A strict-correlation bound on the ground state of three electrons hopping on 9 sites in a row

A finite lattice model has three spin-polarized electrons, at most one per site. The sites are at A 0, B 1, C 2, D 3, E 4, F 5, G 6, H 7, J 8. The Coulomb pair energy 36/r is rounded to w = 36, 18, 12, 9, 7, 6, 5, 5 at distances r = 1, 2, 3, 4, 5, 6, 7, 8. An attraction −w to J (−50 on the site itself) gives the rounded site energies v = A −5, B −5, C −6, D −7, E −9, F −12, G −18, H −36, J −50. With n_i counting the particles on site i, the Hamiltonian is Ĥ = T + Σ v_i n_i + W, where W is the total repulsion and T hops with amplitude −t = −10 along the bonds AB, BC, CD, DE, EF, FG, GH, HJ. E₀ is its lowest eigenvalue.

Bounds are rounded outwards (lower ones down, upper ones up). Gaps come from the printed numbers.

The pair energies are
   B  C  D  E  F  G  H  J
A 36 18 12  9  7  6  5  5
B    36 18 12  9  7  6  5
C       36 18 12  9  7  6
D          36 18 12  9  7
E             36 18 12  9
F                36 18 12
G                   36 18
H                      36

Upper bounds. Without hopping, the best configuration (list of occupied sites) is AHJ, with repulsion 5 + 5 + 36 = 46 and site energy −91, so E₀ ≤ −45. A trial vector from diagonalizing 84 states gives E₀ ≤ −76.69, with ⟨n⟩ = A 0.26, B 0.43, C 0.25, D 0.09, E 0.15, F 0.35, G 0.36, H 0.22, J 0.90 (rounding makes them total 3.01). Gaps are relative to the 31.69 that hopping gains.

Lower bounds. For any potential u, Ĥ = (T + Σ (v_i + u_i) n_i) + (W − Σ u_i n_i). The first part describes free fermions, and is at least the sum of its lowest filled levels, which are rounded down here. The second is classical, and is at least its minimum over the 84 configurations.
1. Take u = 0. The filled levels sum to −55.87 − 36.27 − 26.40 = −118.54. The classical minimum is 23, at AEJ. So E₀ ≥ −95.54 (gap 59%).
2. Take u = −v, which leaves bare hopping. The filled levels sum to −19.03 − 16.19 − 11.76 = −46.98. The classical minimum is 46 − 91 = −45, at AHJ. So E₀ ≥ −91.98 (gap 48%).
3. Take the mean field of the trial occupations, Σ_{j≠i} w_ij ⟨n_j⟩, rounded and shifted: u = (7, 7, 14, 18, 19, 17, 21, 34, 0). The filled levels sum to −52.08 − 13.02 − 11.70 = −76.80. The classical minimum is 26 − 60 = −34, at AEH. So E₀ ≥ −110.80 (gap 108%).
4. Maximize over u, which is Kohn–Sham theory with the strictly correlated functional, and round: u = (0, 2, 5, 9, 9, 10, 14, 29, 26). The filled levels sum to −29.59 − 19.74 − 17.54 = −66.87. The classical minimum is 26 − 38 = −12, at ADH (tied with AEH, AEJ, AFJ, BFJ, BGJ, CGJ, DGJ and DHJ). So E₀ ≥ −78.87 (gap 6.9%).

Before u is rounded, mixtures of the free ground states and of the classical minima share one density, A 0.22, B 0.40, C 0.27, D 0.14, E 0.19, F 0.35, G 0.34, H 0.26, J 0.83 (uncertified). The determinant of the filled levels is itself a trial state, with energy at most −75.6. The gap of 2.18 has two sources: the trial vector lies 0.63 above step 4's sum of levels and 1.55 above its classical minimum. Eight of the vector's likeliest configurations are
configuration | repulsion W | Σu | W − Σu above its minimum | probability
BGJ | 7 + 5 + 18 = 30 | 42 | 0 | 0.138
BFJ | 9 + 5 + 12 = 26 | 38 | 0 | 0.133
CGJ | 9 + 6 + 18 = 33 | 45 | 0 | 0.090
AFJ | 7 + 5 + 12 = 24 | 36 | 0 | 0.079
AGJ | 6 + 5 + 18 = 29 | 40 | 1 | 0.073
CFJ | 12 + 6 + 12 = 30 | 41 | 1 | 0.073
BEJ | 12 + 5 + 9 = 26 | 37 | 1 | 0.056
BHJ | 6 + 5 + 36 = 47 | 57 | 2 | 0.048

Changing the hopping, with u optimized anew and each gap relative to that hopping's gain:
t | E₀ ≥, with u = 0 | E₀ ≥, best u | E₀ ≤ | gap
1 | −81.2 | −46.5077 | −46.4646 | 2.9%
2 | −81.7 | −49.334 | −49.083 | 6.1%
8 | −90.7 | −70.83 | −69.16 | 6.9%
10 | −95.6 | −78.87 | −76.69 | 6.9%
20 | −130.5 | −121.56 | −117.56 | 5.5%
80 | −403.4 | −395.34 | −389.88 | 1.6%